Temple and Lehmann bounds for an attractive power law in the p wave

In the continuum in three dimensions, H = −∇² + V(r) (ħ = 1, mass ½), with V(r) = −1/r^(1/4). Bound the lowest level E with ℓ = 1, using N-term polynomials in r times r² e^(−0.25r) or in r² times r² e^(−0.015r²) as reduced radial functions. Errors are relative to the binding energy.

Bounds are rounded outwards (lower ones down, upper ones up), and Temple's parameter ρ is rounded down. Errors and the gap come from the printed numbers.

Temple's bound, E ≥ ⟨H⟩ − σ²/(ρ − ⟨H⟩) with σ² = ⟨H²⟩ − ⟨H⟩², follows from (H − E)(H − ρ) ≥ 0. It needs a ρ above ⟨H⟩ and no higher than the rest of this sector's spectrum. Interval arithmetic shows V ≥ −0.40652 − 1.57/r. That Coulomb potential, a constant plus −b/r with b = 1.57, adds −b²/(2n + 4)² to that constant for n nodes. It therefore has its second level at −0.40652 − (1.57/6)² ≈ −0.47499, so take ρ = −0.475. For reference, node counting gives −0.521242293 < E < −0.521242292. The tables give the N-term Ritz upper bound, that state's variance and Temple bound, and Lehmann's lower bound. Brackets give errors from the middle of the node count's interval.

For u = r² e^(−0.25r), Hu/u = 1/r − 1/r^(1/4) − 0.0625. ⟨1/r⟩ = 1/8 = 0.125 and ⟨1/r^(1/4)⟩ ≈ 0.58113673, so ⟨H⟩ ≈ −0.51863673. The square is 1/r² − 2/r^(5/4) − 0.125/r + 1/√r + 0.125/r^(1/4) + 0.00390625, so ⟨H²⟩ ≈ 0.0208333 − 0.1549698 − 0.0156250 + 0.3427031 + 0.0726421 + 0.0039063 ≈ 0.2694900 and σ² ≈ 0.0005059. Temple subtracts 0.0005059/0.04364 ≈ 0.01159.
With u normalized and ru added, the matrices of 1, H and H² are S ≈ [[1, 10], [10, 120]], H ≈ [[−0.518637, −5.1458], [−5.1458, −59.9892]] and G ≈ [[0.26949, 2.64975], [2.64975, 30.1275]]. From the unrounded entries, Ritz's equation is λ² + 0.965481λ + 0.231667 ≈ 0. Lehmann's bound, the best Temple bound in the span, is the root below ρ of det(G − ρH − λ(H − ρS)), here λ² + 0.849275λ + 0.169894 ≈ 0.
N | Ritz | its σ² | its Temple bound | Lehmann
1 | −0.5186 (0.51%) | 0.000506 | −0.5303 (1.7%) | −0.5303 (1.7%)
2 | −0.5197 (0.30%) | 0.000810 | −0.538 (3.2%) | −0.5268 (1.1%)
3 | −0.52065 (0.11%) | 0.000275 | −0.5267 (1.0%) | −0.5229 (0.32%)
4 | −0.521176 (0.013%) | 0.00002653 | −0.52176 (0.099%) | −0.52146 (0.042%)
6 | −0.52124164 (0.00013%) | 6.40×10⁻⁷ | −0.521256 (0.0026%) | −0.5212478 (0.0011%)
8 | −0.521242254 (7.4×10⁻⁶%) | 6.15×10⁻⁸ | −0.5212436 (0.00025%) | −0.5212436 (0.00025%)
At N = 8 (0.1 s), the Ritz state's innermost 1% of probability carries 81% of σ², and its outermost 1% carries 7%. The node count's ρ = −0.4531 would take Lehmann's bound to −0.52124308 (0.00015%).

For u = r² e^(−0.015r²), Hu/u = −1/r^(1/4) + 0.15 − 0.0009r². ⟨1/r^(1/4)⟩ ≈ 0.5931523 and ⟨r²⟩ = 250/3 ≈ 83.33333, so ⟨H⟩ ≈ −0.5181523. The square is 1/√r − 0.3/r^(1/4) + 0.0225 + 0.0018r^(7/4) − 0.00027r² + 0.00000081r⁴, so ⟨H²⟩ ≈ 0.3547115 − 0.1779457 + 0.0225000 + 0.0845242 − 0.0225000 + 0.0078750 ≈ 0.2691650 and σ² ≈ 0.0006832. Temple subtracts 0.0006832/0.04315 ≈ 0.01583.
Adding r²u gives S ≈ [[1, 83.3333], [83.3333, 9722.22]], H ≈ [[−0.518152, −43.2079], [−43.2079, −4803.6]] and G ≈ [[0.269165, 22.4528], [22.4528, 2396.78]]. From the unrounded entries, Ritz's equation is λ² + 0.950354λ + 0.223946 ≈ 0. Lehmann's is λ² + 0.924340λ + 0.208452 ≈ 0.
N | Ritz | its σ² | its Temple bound | Lehmann
1 | −0.5181 (0.60%) | 0.000683 | −0.534 (2.4%) | −0.534 (2.4%)
2 | −0.5181 (0.60%) | 0.000682 | −0.534 (2.4%) | −0.534 (2.4%)
3 | −0.52068 (0.11%) | 0.000277 | −0.5268 (1.1%) | −0.5259 (0.89%)
4 | −0.52075 (0.094%) | 0.000249 | −0.5262 (0.95%) | −0.5257 (0.86%)
6 | −0.52109 (0.029%) | 0.000124 | −0.5238 (0.49%) | −0.5236 (0.45%)
8 | −0.521180 (0.012%) | 0.0000732 | −0.5228 (0.30%) | −0.5227 (0.28%)
At N = 8 (0.1 s), the Ritz state's innermost 1% of probability carries 62% of σ², and its outermost 1% carries 4%.

With ρ = −0.475, the tables give at best −0.5212436 ≤ E ≤ −0.521242254, a gap of 0.00026%.